Li₂He⁷⁺ as an obtuse triangle, lowest π state: a lower bound from the local energy of a combination of Slater functions

An electron moves around these fixed nuclei, with positions (x, y, z) in bohr:
  1: charge 2 at (−1.49, 0.36, 0)
  2: charge 3 at (0.03, 3.62, 0)
  3: charge 3 at (0.41, −3.72, 0)
E is the lowest level that is odd in z. In atomic units, without the constant repulsion between the nuclei, H = −∇²/2 + V, where V is the sum over the nuclei of −(charge)/(distance from the nucleus). The lowest such state is χ = z times a positive function, as it has no nodes beyond those that its symmetry forces. Since ∇²χ = 0, ∇²(χf) = χΔf, where Δf = ∇²f + 2∇χ·∇f/χ.
A variational calculation with many Gaussians gives E ≈ −2.1039 (computed). The task is to prove a lower bound without a basis set.

Terms that are alike share a coefficient, and are written as sums:
  Σ is over all the nuclei
  Σ_C is over nucleus 3
  Σ_K is over the pair (1, 2), 3.6 apart
  Σ_L is over the pair (1, 3), 4.5 apart
  Σ_M is over the pair (2, 3), 7.3 apart
Inside a sum, a is the electron's distance from the first nucleus and b from the second. So |∇a| = 1 and Δa = 4/a, and c = ∇a·∇b is the cosine of the angle between the directions to the two nuclei. Also r² = x² + y² + z².

For a positive function P, which may have cusps but no kink across a surface, the local energy of φ = χP is
  W = Hφ/φ = V − ΔP/(2P).
For any state ψ of this symmetry, integration by parts gives ⟨ψ|H − W|ψ⟩ = ∫|∇ψ − ψ∇φ/φ|²/2 ≥ 0, so E ≥ inf W (Barta's inequality). If P is a linear combination of fixed functions, W ≥ a given bound is one linear constraint on the coefficients for each point, so the best bound comes from linear programs, and needs no integrals. Only a few constraints are active. Adding a multiple of f to P changes W at the rate ((V − W)f − Δf/2)/P. The sum of these rates, weighted by the active constraints' Lagrange multipliers, is the rate at which the best bound starts to change, so it gives the coefficient's sign. The exception is an f that outgrows P far away, as a negative coefficient would then make P negative. Limits are for ε → 0⁺. Where W diverges, the constraint is that its leading coefficient is not negative, and the rates are those of that coefficient. The rates use the printed coefficients. Multipliers and optimized values are only computed. The multipliers add up to 1, apart from those where W diverges, and negligible ones are left out. “Proved” means that P > 0 and W ≥ the bound were verified for all configurations by interval arithmetic on boxes, with 1/r as a coordinate far away, and with each pole bounded through its coefficient. Proved bounds are rounded down, and the gaps and their percentages come from the bounds and E as printed.

Far away, W tends to −k²/2 if P falls off as exp(−kr), so the bound can only approach E if k ≤ √(−2E) ≈ 2.05. Start with equal orbitals on all the nuclei, P = Σ(exp(−1.9a)). At a nucleus, W has a pole with coefficient 3.8/P minus the charge. For one nucleus of each kind:
  nucleus 1: P ≈ 1.001, coefficient 1.796
  nucleus 2: P ≈ 1.001, coefficient 0.796
  nucleus 3: P ≈ 1.000, coefficient 0.800
No pole is negative, and E ≥ −3.01 is proved, which leaves a gap of 0.91 to the computed E. W is lowest at (−0.5, 1.9, 0), 1.8 from nuclei 1 and 2, which is constraint (1).

Each new term comes from a scan of simple ones, with exponents and constants sized from the variational calculation. Every candidate in turn is added, with all the coefficients roughly optimized, and is set aside if that fails or makes them very large. One of the rest is picked by how close its bound comes to the computed E, with a penalty for a long formula. The other candidates shown are sampled afterwards, favouring those that gain, but leaving out any that beat it or nearly tie. Pairs of the candidates shown are tried too, though some may be skipped. A pair is kept only if it looks clearly better than those tried that include the term picked and have no tiny coefficient. The search also tries dropping a term that it added earlier. These tries are reported only when they are adopted.

Round 1. About 130 candidates are tried for a term βf, including these:
  f = Σ_M((a + b) exp(−0.95a − 0.95b)), Δf = Σ_M((4/a − 3.8(a + b)/a + 4/b − 3.8(a + b)/b − 3.8(1 + c) + 1.805(1 + c)(a + b)) exp(−0.95a − 0.95b)). It outgrows P far away, so β ≥ 0.
  f = Σ_L(exp(−0.38a − 1.52b)), Δf = Σ_L((−1.52/a − 6.08/b + 0.1444(17 + 8c)) exp(−0.38a − 1.52b)).
  f = Σ_M(exp(−0.95a − 0.95b)), Δf = Σ_M((−3.8/a − 3.8/b + 1.805(1 + c)) exp(−0.95a − 0.95b)).
  f = Σ_M(a exp(−1.9b)), Δf = Σ_M((4/a − 7.6a/b + 3.61a − 3.8c) exp(−1.9b)). It outgrows P far away, so β ≥ 0.
  f = Σ_K((a² − b²) exp(−3a)), Δf = Σ_K((−24a + 12b²/a + 9a² − 9b² + 12bc) exp(−3a)).
With all the coefficients optimized again:
  f | rate at (1) | best β | bound
  Σ_M((a + b) exp(−0.95a − 0.95b)) | 0.080 | 39 | −2.51
  Σ_L(exp(−0.38a − 1.52b)) | −0.0014 | no gain (meaning under about 1% of what is left to gain)
  Σ_M(exp(−0.95a − 0.95b)) | 0.013 | 320 | −2.48
  Σ_M(a exp(−1.9b)) | −0.0017 | no gain
  Σ_K((a² − b²) exp(−3a)) | 1.4 | 0.035 | −2.96
Keep Σ_M(exp(−0.95a − 0.95b)), so that P = Σ(exp(−1.9a)) + β Σ_M(exp(−0.95a − 0.95b)).
With β = 300, E ≥ −2.49 is proved, which leaves a gap of 0.39.
At the optimum, the active constraint is:
  (1) (−1.64, 3.36, 0), 1.7 from nucleus 2: multiplier 1

Round 2. About 130 candidates are tried for a term γf, including these:
  f = Σ_K(exp(−0.95a − 0.95b)), Δf = Σ_K((−3.8/a − 3.8/b + 1.805(1 + c)) exp(−0.95a − 0.95b)).
  f = Σ_L((a − b) exp(−1.9a)), Δf = Σ_L((4/a − 7.6(a − b)/a − 4/b + 3.8(c − 1) + 3.61(a − b)) exp(−1.9a)).
  f = Σ_L(ab exp(−0.95a − 0.95b)), Δf = Σ_L((4a/b + 4b/a − 1.9a(3 + c) − 1.9b(3 + c) + 2c + 1.805ab(1 + c)) exp(−0.95a − 0.95b)). It outgrows P far away, so γ ≥ 0.
  f = Σ_M((a − b) exp(−1.9a)), Δf = Σ_M((4/a − 7.6(a − b)/a − 4/b + 3.8(c − 1) + 3.61(a − b)) exp(−1.9a)).
With all the coefficients optimized again:
  f | rate at (1) | best γ | bound
  Σ_K(exp(−0.95a − 0.95b)) | 0.068 | 3.5 | −2.32
  Σ_L((a − b) exp(−1.9a)) | 0.12 | no gain
  Σ_L(ab exp(−0.95a − 0.95b)) | −0.0080 | no gain
  Σ_M((a − b) exp(−1.9a)) | 0.13 | 0.054 | −2.47
Keep Σ_K(exp(−0.95a − 0.95b)), so that P = Σ(exp(−1.9a)) + β Σ_M(exp(−0.95a − 0.95b)) + γ Σ_K(exp(−0.95a − 0.95b)).
With γ = 4 and β = 110, E ≥ −2.33 is proved, which leaves a gap of 0.23.
At the optimum, the active constraints are:
  (1) (−0.9, 4, 1.7), 2.0 from nucleus 2: multiplier 0.77
  (2) (−2, −1.6, 0), 2.0 from nucleus 1: multiplier 0.23
One more step was tried here, but is left out, as it gained little or was not proved.

Round 3. So far k = 1.9. Try other values in P = Σ(exp(−ka)) + β Σ_M(exp(−0.5ka − 0.5kb)) + γ Σ_K(exp(−0.5ka − 0.5kb)), optimizing the coefficients for each:
  k = 1.4: no bound
  k = 1.6: −2.365
  k = 1.7: −2.288
  k = 1.9: −2.321
  k = 2: −2.419
Keep k = 1.7, so that P = Σ(exp(−1.7a)) + β Σ_M(exp(−0.85a − 0.85b)) + γ Σ_K(exp(−0.85a − 0.85b)).
With γ = 2 and β = 44, E ≥ −2.289 is proved, which leaves a gap of 0.19.
At the optimum, the active constraints are:
  (1) (−0.67, 3.13, 0), 0.85 from nucleus 2: multiplier 0.61
  (2) (−1.3, −1.6, 0), 2.0 from nucleus 1: multiplier 0.39

Round 4. About 130 candidates are tried for a term δf, including these:
  f = Σ_K(ab exp(−0.85a − 0.85b)), Δf = Σ_K((4a/b + 4b/a − 1.7a(3 + c) − 1.7b(3 + c) + 2c + 1.445ab(1 + c)) exp(−0.85a − 0.85b)). It outgrows P far away, so δ ≥ 0.
  f = Σ_L((a + b)² exp(−0.85a − 0.85b)), Δf = Σ_L((8(a + b)/a − 3.4(a + b)²/a + 8(a + b)/b − 3.4(a + b)²/b + 4(1 + c) − 6.8(1 + c)(a + b) + 1.445(1 + c)(a + b)²) exp(−0.85a − 0.85b)). It outgrows P far away, so δ ≥ 0.
  f = Σ_K(exp(−0.34a − 1.36b)), Δf = Σ_K((−1.36/a − 5.44/b + 0.1156(17 + 8c)) exp(−0.34a − 1.36b)).
  f = Σ_M(exp(−1.7a)/(2 + b)), Δf = Σ_M((−6.8/(a(2 + b)) + 2.89/(2 + b) − 4/(b(2 + b)²) + 3.4c/(2 + b)² + 2/(2 + b)³) exp(−1.7a)).
  f = x exp(−3√(5 + r²)), Δf = (9r²x/(5 + r²) + 3r²x/((5 + r²)√(5 + r²)) − 21x/√(5 + r²)) exp(−3√(5 + r²)).
  f = Σ_M(exp(−0.34a − 1.36b)), Δf = Σ_M((−1.36/a − 5.44/b + 0.1156(17 + 8c)) exp(−0.34a − 1.36b)).
With all the coefficients optimized again:
  f | rates at (1), (2) | weighted sum | best δ | bound
  Σ_K(ab exp(−0.85a − 0.85b)) | −0.62, −0.030 | −0.39 | no gain
  Σ_L((a + b)² exp(−0.85a − 0.85b)) | −0.15, 1.5 | 0.49 | 0.074 | −2.269
  Σ_K(exp(−0.34a − 1.36b)) | 0.14, −0.0034 | 0.084 | 0.96 | −2.241
  Σ_M(exp(−1.7a)/(2 + b)) | 0.020, −0.00021 | 0.012 | 9.6 | −2.257
  x exp(−3√(5 + r²)) | 0.000042, −0.0012 | −0.00044 | −19 | −2.285
  Σ_M(exp(−0.34a − 1.36b)) | −0.00030, 0.0014 | 0.00036 | no gain
Keep Σ_K(exp(−0.34a − 1.36b)), so that P = Σ(exp(−1.7a)) + β Σ_M(exp(−0.85a − 0.85b)) + γ Σ_K(exp(−0.85a − 0.85b)) + δ Σ_K(exp(−0.34a − 1.36b)).
With δ = 1, γ = 1.2 and β = 70, E ≥ −2.243 is proved, which leaves a gap of 0.14.
At the optimum, the active constraints are:
  (1) (−1.2, −1.2, 0), 1.6 from nucleus 1: multiplier 0.8
  (2) (−1.3, 2, 0), 1.7 from nucleus 1: multiplier 0.11
  (3) (0.4, 3.4, 0.4), 0.59 from nucleus 2: multiplier 0.09

Round 5. About 130 candidates are tried for a term ηf, including these:
  f = x exp(−3√(5 + r²)).
  f = Σ_M(exp(−0.34a − 1.36b)).
  f = Σ_L(exp(−0.85a − 1.7b)), Δf = Σ_L((−3.4/a − 6.8/b + 0.7225(5 + 4c)) exp(−0.85a − 1.7b)).
  f = Σ_M(exp(−1.36a − 0.34b)), Δf = Σ_M((−5.44/a − 1.36/b + 0.1156(17 + 8c)) exp(−1.36a − 0.34b)).
  f = Σ_L(exp(−0.85a − 0.85b)), Δf = Σ_L((−3.4/a − 3.4/b + 1.445(1 + c)) exp(−0.85a − 0.85b)).
With all the coefficients optimized again:
  f | rates at (1), (2), (3) | weighted sum | best η | bound
  x exp(−3√(5 + r²)) | −0.0021, 0.000097, −0.000013 | −0.0017 | −27 | −2.225
  Σ_M(exp(−0.34a − 1.36b)) | −0.0049, −0.00051, −0.00025 | −0.0040 | −1.4 | −2.235
  Σ_L(exp(−0.85a − 1.7b)) | 0.011, −0.000096, −0.0000024 | 0.0088 | 11 | −2.195
  Σ_M(exp(−1.36a − 0.34b)) | −0.0014, −0.0067, 0.0028 | −0.0016 | no gain
  Σ_L(exp(−0.85a − 0.85b)) | 0.12, −0.0061, −0.00077 | 0.095 | 0.87 | −2.180
Keep Σ_L(exp(−0.85a − 0.85b)), so that P = Σ(exp(−1.7a)) + β Σ_M(exp(−0.85a − 0.85b)) + γ Σ_K(exp(−0.85a − 0.85b)) + δ Σ_K(exp(−0.34a − 1.36b)) + η Σ_L(exp(−0.85a − 0.85b)).
With η = 0.9, δ = 1.4, γ = 1.8 and β = 25, E ≥ −2.181 is proved, which leaves a gap of 0.077.
At the optimum, the active constraints are:
  (1) (0.94, 3.09, 0), 1.1 from nucleus 2: multiplier 0.63
  (2) (−0.31, 0.99, 1.06), 1.7 from nucleus 1: multiplier 0.34
  (3) (−1.1, −2.8, 0), 1.8 from nucleus 3: multiplier 0.03

Round 6. About 120 candidates are tried for a term ζf, including these:
  f = Σ_M((a − b) exp(−1.7a)), Δf = Σ_M((4/a − 6.8(a − b)/a − 4/b + 3.4(c − 1) + 2.89(a − b)) exp(−1.7a)).
  f = Σ_C(a² exp(−1.7a)), Δf = Σ_C((10 − 13.6a + 2.89a²) exp(−1.7a)). It outgrows P far away, so ζ ≥ 0.
  f = Σ_M(exp(−1.7a)/(5 + b)), Δf = Σ_M((−6.8/(a(5 + b)) + 2.89/(5 + b) − 4/(b(5 + b)²) + 3.4c/(5 + b)² + 2/(5 + b)³) exp(−1.7a)).
  f = Σ_K((b − a) exp(−1.7b)), Δf = Σ_K((−4/a + 4/b − 6.8(b − a)/b + 3.4(c − 1) + 2.89(b − a)) exp(−1.7b)).
  f = Σ_M(ab exp(−0.85a − 0.85b)), Δf = Σ_M((4a/b + 4b/a − 1.7a(3 + c) − 1.7b(3 + c) + 2c + 1.445ab(1 + c)) exp(−0.85a − 0.85b)). It outgrows P far away, so ζ ≥ 0.
With all the coefficients optimized again:
  f | rates at (1), (2), (3) | weighted sum | best ζ | bound
  Σ_M((a − b) exp(−1.7a)) | 0.045, 0.23, −0.00071 | 0.11 | 0.016 | −2.179
  Σ_C(a² exp(−1.7a)) | −0.0028, −0.035, 0.33 | −0.0038 | no gain
  Σ_M(exp(−1.7a)/(5 + b)) | 0.0090, −0.0038, −0.000033 | 0.0044 | 17 | −2.166
  Σ_K((b − a) exp(−1.7b)) | −0.16, 0.073, −0.00081 | −0.076 | −0.048 | −2.178
  Σ_M(ab exp(−0.85a − 0.85b)) | −0.039, −0.0048, −0.013 | −0.027 | no gain
Keep Σ_M(exp(−1.7a)/(5 + b)), so that P = Σ(exp(−1.7a)) + β Σ_M(exp(−0.85a − 0.85b)) + γ Σ_K(exp(−0.85a − 0.85b)) + δ Σ_K(exp(−0.34a − 1.36b)) + η Σ_L(exp(−0.85a − 0.85b)) + ζ Σ_M(exp(−1.7a)/(5 + b)).
With ζ = 20, η = 6, δ = 2, γ = 6 and β = 40, E ≥ −2.167 is proved, which leaves a gap of 0.063.

In all, P = Σ(exp(−1.7a)) + 40 Σ_M(exp(−0.85a − 0.85b)) + 6 Σ_K(exp(−0.85a − 0.85b)) + 2 Σ_K(exp(−0.34a − 1.36b)) + 6 Σ_L(exp(−0.85a − 0.85b)) + 20 Σ_M(exp(−1.7a)/(5 + b))
gives E ≥ −2.167. The gap is 3.0% of the binding energy, −E.